H in an anisotropic trap, odd in z: from a local energy fitted at a few configurations to a proof

An electron moves at distance r from a charge 1 fixed at the origin, and at distance ρ from the z axis. A harmonic trap centred on the origin has frequency 0.8 along z and 2.5 across. E is the lowest level with angular momentum 0 about the z axis that is odd in z. In atomic units
  H = −∇²/2 + V, with V = −1/r + 25ρ²/8 + 8z²/25.
A large variational calculation gives E ≈ 2.83667 (computed). The task is to prove a lower bound without a basis set.

The configurations are 0 ≤ ρ ≤ r, and V = −1/r + 8r²/25 + 561ρ²/200. The lowest state is unique and has no nodes beyond those that its symmetry forces, so it is χ times a function of r and ρ, where χ = z. As ∇²χ = 0, ∇²(χf) = χΔf, where Δf = ∇²f + 2∇χ·∇f/χ. Then
  |∇r|² = 1, |∇ρ|² = 1, ∇r·∇ρ = ρ/r, Δr = 4/r, Δρ = 1/ρ.

The local energy of φ = χ exp(−S) is
  W = Hφ/φ = V + ΔS/2 − |∇S|²/2.
For any state ψ of this form, integration by parts gives ⟨ψ|H − W|ψ⟩ = ∫|∇ψ − ψ∇φ/φ|²/2 ≥ 0, so E ≥ inf W (Barta's inequality). Here S must be finite inside the region. It may have cusps, but no kink across a surface, which would add a delta function to W. It is easy to choose the coefficients that maximize the lowest W on a sample of configurations, but that proves nothing, since the optimum tends to push W down wherever it is not sampled. So minimize W numerically to find a counterexample, a simple configuration where W is lower, add it to the sample, and optimize again. The coefficients are rounded one at a time, optimizing the rest again. Rounding can lower W a little. The final bound is a round number just below inf W, and its gap to E comes from the printed numbers. Where W can diverge, the constraint is that its leading coefficient is not negative. Limits are for ε → 0⁺.

Take S = αr + βrρ²/(0.5 + r) + γ ln(3 + r), for which
  W = (2α − 1)/r + 8r²/25 + 561ρ²/200 + 2βr/(0.5 + r) + 4βρ²/(r(0.5 + r)) − 5βρ²/(0.5 + r)² − 2β²r²ρ²/(0.5 + r)² + βrρ²/(0.5 + r)³ + 2γ/(r(3 + r)) − γ/(2(3 + r)²) − (α + βρ²/(0.5 + r) − βrρ²/(0.5 + r)² + γ/(3 + r))²/2 − 2βρ²(α + βρ²/(0.5 + r) − βrρ²/(0.5 + r)² + γ/(3 + r))/(0.5 + r).
The last two terms of S were picked by scanning about 60 simple ones, with constants sized from the variational wave function. That scan already optimized S over all configurations, and proved E ≥ 2.6 with
  S = 3.51r + 0.98rρ²/(0.5 + r) − 9 ln(3 + r).
Here the coefficients are found again from a sample, and the known optimum's gap to E sets how finely to round, and when to stop.

Begin with a sample of typical configurations, drawn at random from the variational wave function and moved to the nearest points of a coarse grid:
  r = 1.25, ρ = 0.25 (at 12° to the axis): W ≈ −0.1247 + 1.6α + 1.455β + 0.3488γ − (0.7071α + 0.05772β + 0.1664γ)² − (0.2474β)²
  r = 1, ρ = 1 (perpendicular to the axis): W ≈ 2.125 + 2α + 2.074β + 0.4688γ − (0.7071α + 1.1β + 0.1768γ)²
  r = 1.1, ρ = 0.1 (at 5° to the axis): W ≈ −0.4938 + 1.818α + 1.381β + 0.4137γ − (0.7071α + 0.01022β + 0.1725γ)² − (0.09682β)²
  r = 1.5, ρ = 1 (at 42° to the axis): W = −α²/2 − 9αβ/8 − 2αγ/9 − 161β²/128 − βγ/4 − 2γ²/81 + 4α/3 + 85β/48 + 22γ/81 + 343/120
  r = 1, ρ = 0.5 (at 30° to the axis): W ≈ 0.02125 + 2α + 1.519β + 0.4688γ − (0.7071α + 0.275β + 0.1768γ)² − (0.4082β)²
  r = 0.75, ρ = 0.5 (at 42° to the axis): W ≈ −0.4521 + 2.667α + 1.563β + 0.6756γ − (0.7071α + 0.3394β + 0.1886γ)² − (0.3162β)²
The last two were added one at a time, because the fits to smaller samples overshot the computed E by too much.

Round 1. The best coefficients for the sample are about γ = −46, β = 0.58 and α = 12.77, and the lowest W in it is then 3.09. That is above the computed E, so W must be lower somewhere else.
A counterexample is r = ε, ρ = 0 (at the origin, along the axis), where
  εW → 2α + 2γ/3 − 1.
With these coefficients that is −6.1, so W → −∞. Add it to the sample.

Round 2. The best coefficients for the sample are about γ = −9.2, β = 1.02 and α = 3.58, and the lowest W in it is then 2.69.
A counterexample is r = 2, ρ = 2 (perpendicular to the axis), where
  W ≈ 12 + α + 2.112β + 0.18γ − (0.7071α + 2.489β + 0.1414γ)².
With these coefficients that is 1.87. Add it to the sample.

Round 3. The best coefficients for the sample are about γ = −9.5, β = 0.966 and α = 3.67, and the lowest W in it is then 2.63.
A counterexample is r = 1.4, ρ = 0 (along the axis), where
  W ≈ −0.08709 + 1.429α + 1.474β + 0.2988γ − (0.7071α + 0.1607γ)².
With these coefficients that is 2.60. Add it to the sample.

Round 4. The best coefficients for the sample are about γ = −8.8, β = 0.99 and α = 3.434, and the lowest W in it is then 2.62.
A counterexample is r = 0.03, ρ = 0 (along the axis), where
  W ≈ −33.333 + 66.667α + 0.11321β + 21.948γ − (0.70711α + 0.23337γ)².
With these coefficients that is 2.43. Add it to the sample.

Round 5. The best coefficients for the sample are about γ = −8.8, β = 0.99 and α = 3.437, and the lowest W in it is then 2.62.
A counterexample is r = 0.05, ρ = 0 (along the axis), where
  W ≈ −19.999 + 40α + 0.18182β + 13.061γ − (0.70711α + 0.23184γ)².
With these coefficients that is 2.57. Add it to the sample.

Round 6. The best coefficients for the sample are about γ = −8.8, β = 0.99 and α = 3.439, and the lowest W in it is then 2.61.
No configuration is much lower now. With S = 3.439r + 0.99rρ²/(0.5 + r) − 8.8 ln(3 + r), the inequality W ≥ 2.59, with its denominators cleared, was verified rigorously for all configurations by Bernstein subdivision. That proves E ≥ 2.59, which leaves a gap of 0.25 to the computed E. This bound is worse than the 2.6 that the scan had already proved. Without rounding, the lowest W in the sample could reach 2.62 (computed). So no coefficients can give more than about that, and the rest of the gap needs more terms.